Closed-walk bounds for the Γ-matrix Kitaev model on a bond-depleted simple cubic lattice, K = (1, 1, 1, 1)

Spins 3/2, each with five anticommuting Hermitian matrices Γ that square to 1, sit on an infinite simple cubic lattice with 1/6 of its bonds removed. Its 3D cell has four sites (A1 to A4), and A2(1,1,0) is A2 shifted by (1,1,0) cells. Each cell's ten bonds form four symmetry classes:
class 1, K₁ = 1: A1–A2, A1–A2(1,1,0), A3–A4, A3–A4(−1,−1,0) (making chains)
class 2, K₂ = 1: A1–A2(1,0,0), A3–A4(−1,0,0) (making dimers)
class 3, K₃ = 1: A1–A4, A2–A3 (making dimers)
class 4, K₄ = 1: A1–A3(0,0,−1), A2–A4(−1,−1,−1) (making dimers)
A site uses a different Γ for each of its bonds in H = Σ K ΓᵢΓⱼ. Bound the ground-state energy per site, e, without assuming a flux sector.

Bounds are rounded outwards (lower ones down, upper ones up), and any percentage after “over” down. Gaps come from the printed bounds.

Kitaev's mapping turns H into free Majorana fermions with conserved bond signs uᵢⱼ = −uⱼᵢ = ±1. For the best signs, e = −⟨|ε|⟩/2, averaged over the eigenvalues ε of Mᵢⱼ = iKuᵢⱼ. Row sums show |ε| ≤ 5. The moments μₙ = ⟨εⁿ⟩ count closed walks, and odd loops cancel against their reverses. Let w₁, w₂, w₃ be the mean product of iu around these loops, from −1 (π flux) to 1:
w₁: A1–A2–A4(−1,−1,−1)–A3(0,0,−1), two squares a cell
w₂: A1–A2–A3–A4, two squares a cell
w₃: A1–A4–A3(1,0,0)–A2(1,0,0), one square a cell
With ΣK² = 5 at A1,
  μ₂ = 5
  μ₄ = 45 + 4w₁ + 4w₂ + 2w₃
  μ₆ = 485 + 96w₁ + 96w₂ + 48w₃ + 66v
where −1 ≤ v ≤ 1 averages the 22 further loops a cell that 6 steps can trace.

Cauchy–Schwarz gives e ≥ −√μ₂/2 ≥ −1.1181. An even polynomial that touches t = |ε| from above at 2 and 3 uses more:
  1116 + 583t² − 32t⁴ + t⁶ − 1500t = (t − 2)²(t − 3)²(31 + 10t + t²) ≥ 0.
Averaging gives 1500⟨|ε|⟩ ≤ 3076 − 32w₁ − 32w₂ − 16w₃ + 66v, which is at most 3222, at w₁ = −1, w₂ = −1, w₃ = −1 and v = 1. So e ≥ −537/500 = −1.074.

For a trial sector, take u = 1 along each bond as listed, but −1 on A1–A2(1,1,0), A3–A4(−1,−1,0), A1(0,1,0)–A2(1,2,0), A3(0,1,0)–A4(−1,0,0), A1(0,1,0)–A3(0,1,−1) and A2(0,1,0)–A4(−1,0,−1), repeated by (1,1,0), (1,−1,0) and (0,0,1). Then w₁ = −1, w₂ = −1 and w₃ = −1, and this sector has μ₄ = 35 and μ₆ = 287. Hölder's inequality gives e ≤ −√(μ₂³/μ₄)/2 ≤ −0.9449, and polynomials under |ε| of degree 8 and 32 give −1.0234 and −1.0527. An uncertified band sum is −1.0530.

Any even polynomial above |ε| on [0, 5] bounds e from below once every loop is given its worst flux. A linear program picks one of each degree, and Sturm's theorem checks it. The last two columns describe the uncertified optimum, and like the gap they use the loop relations.
degree | loop types | e ≥ | with loop relations | relative gap to −1.0527 | touches at t | w₁, w₂, w₃
2 | 0 | −1.1181 | −1.1181 | 6.2% | 2.2 | –
4 | 3 | −1.0958 | −1.0958 | 4.1% | 2.1, 5.0 | −1, −1, −1
6 | 10 | −1.0726 | −1.0618 | 0.86% | 1.5, 3.0 | −1, −1, −1
8 | 43 | −1.0726 | −1.0599 | 0.68% | 1.5, 2.9, 5.0 | −1, −1, −1
10 | 259 | −1.0726 | −1.0556 | 0.28% | 1.3, 2.6, 3.4 | −0.99, −0.99, −0.99
The 7984 loop relations at degree 10 are among the linear inequalities that follow when two loops' signs fix that of a third.

The best lower bound is the table's entry for degree 10 with loop relations, from a separate polynomial that isn't printed. So −1.0556 ≤ e ≤ −1.0527. At degree 10 with the loop relations, w₁ ≥ −0.78 would force e ≥ −1.0526, so over 89% of those squares have π flux; and w₂ ≥ −0.85 would force e ≥ −1.0526, so over 92% of those squares have π flux; and w₃ ≥ −0.75 would force e ≥ −1.0525, so over 87% of those squares have π flux.